Is there a gap in a qubit chain with the moves 001 ↔ 100 and 101 ↔ 110?

Each site of an infinite chain has the states |0⟩, |1⟩, and H = Σhᵢ, where hᵢ acts on 3 consecutive sites as P₁ + P₂ + P₃, with orthogonal projectors on
P₁: 2|001⟩ − 3|100⟩
P₂: |101⟩ − 2|110⟩
P₃: |011⟩
Bound Δ, the infimum of the positive spectrum over all finite defects and domain walls between zero-energy states.

All bounds are rounded outwards (lower ones down, upper ones up). The percentage width comes from the printed bounds, as does the percentage after “at least”, which is rounded down.

The moves conserve the count N(1). Up to period 3, the repeating patterns on which no term acts are 0 and 1.

Upper bounds. H maps a finite defect in such patterns only to other shapes and positions of it, and any positive level among these is at least Δ (z is the Bloch phase per step, tried at ±1). A search of hundreds of defects for low levels gave these examples:
- …111 0 111… only hops, in steps of 1. On it 5H = 10 − 2z − 2z⁻¹. At z = 1 this is 6/5.
- …000 1 000… only hops, in steps of 2. On it 13H = 13 − 6z − 6z⁻¹. At z = 1 this is 1/13.

On 4 sites, h₁+h₂ splits the strings on which it acts into connected classes:
0001 0100 (and 1 more with this spectrum): [[4,−6], [−6,9]]/13, eigenvalues 0, 1
0011 1001 1010 1100: [[85,−30,0,0], [−30,65,0,−30], [0,0,13,−26], [0,−30,−26,97]]/65, characteristic polynomial 845x⁴ − 3380x³ + 4162x² − 1564x + 81, eigenvalues 0.0613, 0.560, 1.44, 1.94
0101 0110: [[1,−2], [−2,9]]/5, characteristic polynomial 5x² − 10x + 1, eigenvalues (5 − 2√5)/5, (5 + 2√5)/5
0111: 1
1011 1101 1110: [[6,−2,0], [−2,5,−2], [0,−2,4]]/5, eigenvalues 2/5, 1, 8/5

On 5 sites, h₁+h₂+h₃ has these lowest classes:
00001 00100 10000: [[4,−6,0], [−6,13,−6], [0,−6,9]]/13, eigenvalues 0, 7/13, 19/13
00010 01000: [[4,−6], [−6,9]]/13, eigenvalues 0, 1
00011 01001 01010 01100: [[85,−30,0,0], [−30,65,0,−30], [0,0,13,−26], [0,−30,−26,162]]/65, characteristic polynomial 845x⁴ − 4225x³ + 6281x² − 2879x + 266, eigenvalues 0.123, 0.604, 1.58, 2.69
00101 00110 10001 10010 10100 11000: [[33,−26,−30,0,0,0], [−26,137,0,−30,0,0], [−30,0,65,0,−30,0], [0,−30,0,65,0,−30], [0,0,−30,0,58,−26], [0,0,0,−30,−26,97]]/65, characteristic polynomial (13x − 7)(13x − 19)(845x⁴ − 4225x³ + 6489x² − 2983x + 162), eigenvalues 0.0625, 7/13, 0.693, 19/13, …
00111 10011 10101 10110 11001 11010 11100: [[85,−30,0,0,0,0,0], [−30,130,0,0,−30,0,0], [0,0,26,−26,−26,0,0], [0,0,−26,130,0,−26,0], [0,−30,−26,0,117,0,−30], [0,0,0,−26,0,65,−26], [0,0,0,0,−30,−26,97]]/65, eigenvalues 0.167, 0.698, 1.01, 1.33, …
10111 11011 11101 11110: [[6,−2,0,0], [−2,10,−2,0], [0,−2,5,−2], [0,0,−2,4]]/5, characteristic polynomial (x − 1)(25x³ − 100x² + 112x − 32), eigenvalues 0.439, 1, 1.28, 2.28

Lower bounds. Let εₘ be the least nonzero level of m consecutive terms with open ends. Terms more than 2 apart commute, so their products are ≥ 0, and ‖h‖ ≤ 1. Squaring the block and adding its translates, as Knabe did, then gives Δ ≥ (mεₘ − 2²)/(m − 2), which no length below makes positive. More flexibly, a semidefinite program makes Σᵢⱼhᵢhⱼ/(m − |i − j|) − γΣhᵢ/m + Y⊗1 − 1⊗Y ≥ 0 on the block, where Y acts on the excited states of m − 1 terms, within each class of strings that they connect. Over all translates Y cancels and only distant products are missing, so H² ≥ γH and Δ ≥ γ.
m | largest matrix | εₘ ≥ | in the class of | unknowns in Y | γ | seconds
3 | 7 | 0.0624 | 00101 | 22 | 0.0769230 | 0.04
4 | 13 | 0.0751 | 000101 | – | not run | <0.01
5 | 24 | 0.0606 | 0000101 | – | not run | <0.01
6 | 46 | 0.0629 | 00000101 | – | not run | 0.01
7 | 86 | 0.0566 | 000000101 | – | not run | 0.03
8 | 166 | 0.0571 | 0000000101 | – | not run | 0.06
9 | 314 | 0.0540 | 00000000101 | – | not run | 0.2

What mattered at m = 3. Each version of that inequality is limited by a worst block state (uncertified), whose products at distance 0, 1, … add up to about the best γ, in units of its energy. With Y = 0 it has 21, 28, 51% of its energy on successive terms, whereas Y forces equal shares.
version | % of its energy in the leading parts of h | products by distance | γ
Y = 0 | P₂: 60, P₃: 23, P₁: 17 | 1.000, −0.792, −0.778 | none
full | P₁: 100 | 1.0000, ≈0, −0.9231 | 0.0769230

So 0.0769230 ≤ Δ ≤ 1/13, a width of under 0.001% of the upper bound. The level ε₉ ≤ 0.0541, with <1, 1, 2, 2, 6, 9, 14, 33, 33% of its energy on successive terms, lies at least 29% below Δ: the ends put it inside the bulk gap.